Two protons and four neutrons in the 0f7/2 shell with a Gaussian force: bounds on the lowest I = 2, T = 1 level

Two protons and four neutrons occupy one j = 7/2 orbit, a finite basis of 16 states, as in the simplest model of ⁴⁶Ti on a ⁴⁰Ca core. In MeV,
H = −2 n₀ − 0.78 n₁ − 0.85 n₂ − 1.26 n₃ − 0.05 n₄ − 1.62 n₅ + 0.53 n₆ − 3.9 n₇,
where n_J counts the pairs of angular momentum J = 0, …, 7 (isospin 1 for even J, 0 for odd). The pair energies come, scaled and rounded, from an attraction ∝ exp(−r²/μ²) in even partial waves, and a repulsion half as strong in odd ones, with μ = 1.5 in units of the oscillator length. Bound E, the lowest of the 13 levels with total spin I = 2 and isospin T = 1.

Bounds are rounded outwards (lower ones down, upper ones up), and the certificate's collected terms down. Gaps and percentages come from the printed numbers.

⟨H⟩ depends only on the mean n_J ≥ 0, so minimizing it under any conditions that every state obeys bounds E from below. There are 6·5/2 = 15 pairs, so E ≥ 15·(−3.9) = −58.5. Written as a sum over pairs, T² fixes Y = n₀ + n₂ + n₄ + n₆ at T(T + 1)/2 + 3·6·4/8 = 10. Likewise I² fixes X = 2 n₁ + 6 n₂ + 12 n₃ + 20 n₄ + 30 n₅ + 42 n₆ + 56 n₇ at I(I + 1) + 6·4·j(j + 1) = 6 + 378 = 384. These sum rules give −33.24, at n₀ = 158/21, n₆ = 52/21 and n₇ = 5.

The square of the rank-k multipole operator (k = 2, …, 7) can't be negative. Recoupled into pairs, it is G_k = 6 + 2 Σ R_k(J) n_J ≥ 0, with R_k(J) = −8(−1)^J{7/2 7/2 J; 7/2 7/2 k} (a 6j symbol). The isovector one (k ≥ 1) is G′_k = 18 + 2 (Σ_(J even) − 3 Σ_(J odd)) R_k(J) n_J ≥ 0. The SO(5) quasi-spin Casimir gives n₀ = [(6 − v)(16 − v)/4 + t(t + 1) − 2]/8 at seniority v and reduced isospin t. State counting allows (v, t) = (2, 1), (4, 2), (4, 1), (4, 0) and (6, 1), with n₀ = 7/4, 5/4, 3/4, 1/2 and 0, so n₀ ≤ 7/4.

Of these 14 inequalities the minimum violates six. Each step imposes the violated one that raises the bound most. Only the closest runners-up are named, and bounds come from the unrounded minima.
1. G₇ = 6 − (12870 n₀ − 10010 n₁ + 6006 n₂ − 2730 n₃ + 910 n₄ − 210 n₅ + 30 n₆ − 2 n₇)/6435 is −9.06 there. Imposing G₇ ≥ 0 gives E ≥ −24.36, at n₁ ≈ 0.183, n₂ ≈ 6.15, n₄ ≈ 3.85 and n₇ ≈ 4.82. In its place, G′₁ (which was −19) would give −24.54, n₀ ≤ 7/4 would give −27.93 and G₃ (which was −9.5) would give −30.31.
2. G′₁ = 18 − (126 n₀ − 354 n₁ + 102 n₂ − 234 n₃ + 46 n₄ − 18 n₅ − 42 n₆ + 294 n₇)/63 is −16.2 there. Imposing G′₁ ≥ 0 gives E ≥ −21.72, at n₀ ≈ 3.79, n₁ ≈ 1.37, n₄ ≈ 3.78, n₆ ≈ 2.43 and n₇ ≈ 3.63. In its place, G₆ (which was −0.77) would give −24.30.
3. Imposing n₀ ≤ 7/4 gives E ≥ −20.84, at n₀ = 7/4, n₁ ≈ 1.37, n₂ = 75/16, n₆ = 57/16 and n₇ ≈ 3.63. In its place, G₅ (which was −5.6) would give −21.40.
4. G₃ = 6 − (462 n₀ + 286 n₁ + 22 n₂ − 186 n₃ − 202 n₄ + 6 n₅ + 238 n₆ − 98 n₇)/231 is −1.77 there. Imposing G₃ ≥ 0 gives E ≥ −20.63, at n₀ = 7/4, n₁ ≈ 0.899, n₂ ≈ 4.33, n₃ ≈ 0.573, n₄ ≈ 0.579, n₆ ≈ 3.34 and n₇ ≈ 3.53.
Now all 14 hold. For a certificate, subtract the conditions with rounded multipliers, collect terms, and give all 15 pairs the lowest coefficient:
H ≥ H − 0.1745 G₇ − 0.3725 G′₁ − 0.4701 (7/4 − n₀) − 0.1411 G₃ − 2.844 (Y − 10) − 0.01385 (X − 384)
≥ 24.3371 − 2.9977 n₀ − 2.9976 n₁ − 2.9977 n₂ − 2.9975 n₃ − 2.9978 n₄ − 2.1440 n₅ − 2.9979 n₆ − 2.9972 n₇
≥ 24.3371 − 15·2.9979 ≥ −20.64. The unrounded certificate, which isn't printed, proves the stronger −20.63.
Leaving out one group at a time, the linear program falls to −24.30 without the G′_k, to −21.09 without seniority and to −20.84 without the odd-rank G_k, and can spare the even-rank G_k.

Trial states in this sector bound E from above. One of greatest G₂, with n_J ≈ 1.29, 0.86, 3.37, 0.96, 2.10, 0.19, 3.23, 2.98, gives E ≤ −17.65. The best I = 2, T = 1 vector in 153 determinants (20 ms), with n_J ≈ 1.50, 0.79, 3.09, 0.96, 2.20, 0.32, 3.21, 2.93, gives E ≤ −17.82. The best vector's excess of 2.82 MeV over −20.64 comes from the certificate's terms (multiplier times value in the unrounded state), led by 0.3725·4.94 for G′₁ (65%), 0.1411·2.35 for G₃ (12%), 0.8539·0.318 for n₅ (10%), 0.1745·1.43 for G₇ (9%) and 0.4701·0.246 for (7/4 − n₀) (4%).

For O of the form a†a†a† (T1) or a†a†a (T2), the three-body terms of O†O + OO† ≥ 0 cancel, which leaves 37 matrix conditions on the n_J, of size ≤ 8. Step 4 violates eleven, above all T2 at rank 1/2 and isospin 1/2. That one implies −96 n₀ − 55 n₁ + 4 n₂ + 85 n₃ + 137 n₄ + 20 n₅ − 73 n₆ + 51 n₇ ≥ 0, where step 4 has −136, and this cut alone gives −20.44. With all 37, a minimum (uncertified) has n_J ≈ 1.75, 0.69, 3.31, 1.15, 1.60, 0.00, 3.34, 3.16.
conditions | E ≥ | gap | time
sum rules | −33.24 | 269% | <1 ms
linear program | −20.63 | 49% | 2 ms
+ T1 | −20.63 | 49% | 20 ms
+ T2 | −18.93 | 19% | 60 ms
Gaps to the upper bound are shares of the 5.74 MeV of binding below −12.08, the mean energy of all T = 1 states. So −18.93 ≤ E ≤ −17.82 MeV, with the lower bound from the T2 row, whose own certificate isn't printed.

For 6 nucleons and I = 2, each isospin has its own value of Y, and so its own two lower bounds and upper bound:
T | levels | linear program | + T1, T2 | E ≤
0 | 4 | −22.76 | −20.99 | −17.25
1 | 13 | −20.63 | −18.93 | −17.82
2 | 4 | −14.38 | −12.15 | −9.21
3 | 1 | −1.14 | −0.92 | −0.75
The best trial state has T = 1, but these figures don't exclude T = 0 as the lowest.